Temple and Lehmann bounds for a Cornell potential with a Gaussian contact term for strangeonium in the s wave

In the continuum in three dimensions, H = −2∇² + V(r), in GeV and GeV⁻¹, for two quarks of mass 0.5, with V(r) = −0.5/r + 0.18r + 0.2e^(−r²). Bound the lowest level E with ℓ = 0, using N-term polynomials in r times r e^(−0.5r) or in r² times r e^(−0.06r²) as reduced radial functions. Errors are relative to the kinetic energy.

Bounds are rounded outwards (lower ones down, upper ones up), and Temple's parameter ρ is rounded down. Errors and the gap come from the printed numbers.

Temple's bound, E ≥ ⟨H⟩ − σ²/(ρ − ⟨H⟩) with σ² = ⟨H²⟩ − ⟨H⟩², follows from (H − E)(H − ρ) ≥ 0. It needs a ρ above ⟨H⟩ and no higher than the rest of this sector's spectrum. Interval arithmetic shows V ≥ 2.1374 − 0.00471968/sinh²(0.14r) − 2.18932392 sech²(0.14r). That Pöschl–Teller potential, a constant plus 2[α²s(s − 1)/sinh²(αr) − α²b(b + 1) sech²(αr)] with α = 0.14, s = 0.86 and b = 6.99, adds 2[−α²(b − s − 2n)²] to that constant for n nodes. It therefore has its second level at 2.1374 + 2[−(0.14·4.13)²] ≈ 1.4688, so take ρ = 1.46. For reference, node counting gives 0.74897359 < E < 0.74897360, with a kinetic energy near 0.379. The tables give the N-term Ritz upper bound, that state's variance and Temple bound, and Lehmann's lower bound. Brackets give errors from the middle of the node count's interval.

For u = r e^(−0.5r), Hu/u = 1.5/r − 0.5 + 0.18r + 0.2e^(−r²). ⟨1/r⟩ = 1/2 = 0.5, ⟨r⟩ = 3 and ⟨e^(−r²)⟩ ≈ 0.0796155, so ⟨H⟩ ≈ 0.805923. The square is 2.25/r² − 1.5/r + 0.79 − 0.18r + 0.0324r² + 0.6e^(−r²)/r − 0.2e^(−r²) + 0.072r e^(−r²) + 0.04e^(−2r²), so ⟨H²⟩ ≈ 1.12500 − 0.75000 + 0.79000 − 0.54000 + 0.38880 + 0.06815 − 0.01592 + 0.00531 + 0.00149 ≈ 1.07283 and σ² ≈ 0.42332. Temple subtracts 0.42332/0.65408 ≈ 0.6472.
With u normalized and ru added, the matrices of 1, H and H² are S ≈ [[1, 3], [3, 12]], H ≈ [[0.805923, 2.17476], [2.17476, 11.3165]] and G ≈ [[1.07283, 0.619962], [0.619962, 14.3819]]. From the unrounded entries, Ritz's equation is λ² − 2.64635λ + 1.46356 ≈ 0. Lehmann's bound, the best Temple bound in the span, is the root below ρ of det(G − ρH − λ(H − ρS)), here λ² − 11.4529λ + 7.82927 ≈ 0.
N | Ritz | its σ² | its Temple bound | Lehmann
1 | 0.806 (15%) | 0.4233 | 0.158 (156%) | 0.158 (156%)
2 | 0.788 (10%) | 0.160 | 0.549 (53%) | 0.730 (5.0%)
3 | 0.7523 (0.88%) | 0.00922 | 0.7392 (2.6%) | 0.7438 (1.4%)
4 | 0.7502 (0.32%) | 0.0270 | 0.712 (9.8%) | 0.7446 (1.2%)
6 | 0.74908 (0.028%) | 0.000964 | 0.7477 (0.34%) | 0.74869 (0.075%)
8 | 0.7489779 (0.0011%) | 0.000134 | 0.74878 (0.051%) | 0.748935 (0.010%)
At N = 8 (2.6 s), the Ritz state's innermost 1% of probability carries 88% of σ², and its outermost 1% carries 5%. The node count's ρ = 1.514 would take Lehmann's bound to 0.748963 (0.0028%).

For u = r e^(−0.06r²), Hu/u = −0.5/r + 0.72 + 0.18r − 0.0288r² + 0.2e^(−r²). ⟨1/r⟩ = 0.4√3/√π ≈ 0.390882, ⟨r⟩ = 10√3/(3√π) ≈ 3.25735, ⟨r²⟩ = 25/2 = 12.5 and ⟨e^(−r²)⟩ = 3√21/392 ≈ 0.0350707, so ⟨H⟩ ≈ 0.757896. The square is 0.25/r² − 0.72/r + 0.3384 + 0.288r − 0.009072r² − 0.010368r³ + 0.00082944r⁴ − 0.2e^(−r²)/r + 0.288e^(−r²) + 0.072r e^(−r²) − 0.01152r²e^(−r²) + 0.04e^(−2r²), so ⟨H²⟩ ≈ 0.060000 − 0.281435 + 0.338400 + 0.938117 − 0.113400 − 0.562870 + 0.216000 − 0.008376 + 0.010100 + 0.002692 − 0.000541 + 0.000539 ≈ 0.59923 and σ² ≈ 0.02482. Temple subtracts 0.02482/0.7021 ≈ 0.03535.
Adding r²u gives S ≈ [[1, 12.5], [12.5, 260.417]], H ≈ [[0.757896, 9.65277], [9.65277, 285.928]] and G ≈ [[0.599226, 7.81767], [7.81767, 362.67]]. From the unrounded entries, Ritz's equation is λ² − 2.32298λ + 1.18586 ≈ 0. Lehmann's is λ² − 2.79994λ + 1.50153 ≈ 0.
N | Ritz | its σ² | its Temple bound | Lehmann
1 | 0.7579 (2.4%) | 0.0248 | 0.722 (7.1%) | 0.722 (7.1%)
2 | 0.7576 (2.3%) | 0.0249 | 0.722 (7.1%) | 0.722 (7.1%)
3 | 0.7514 (0.64%) | 0.0159 | 0.728 (5.5%) | 0.734 (4.0%)
4 | 0.7507 (0.46%) | 0.0143 | 0.730 (5.0%) | 0.734 (4.0%)
6 | 0.74972 (0.20%) | 0.0114 | 0.733 (4.2%) | 0.736 (3.4%)
8 | 0.74943 (0.12%) | 0.0100 | 0.735 (3.7%) | 0.737 (3.2%)
At N = 8 (0.2 s), the Ritz state's innermost 1% of probability carries 86% of σ², and its outermost 1% carries 1%.

With ρ = 1.46, the tables give at best 0.748935 ≤ E ≤ 0.7489779, a gap of 0.011%.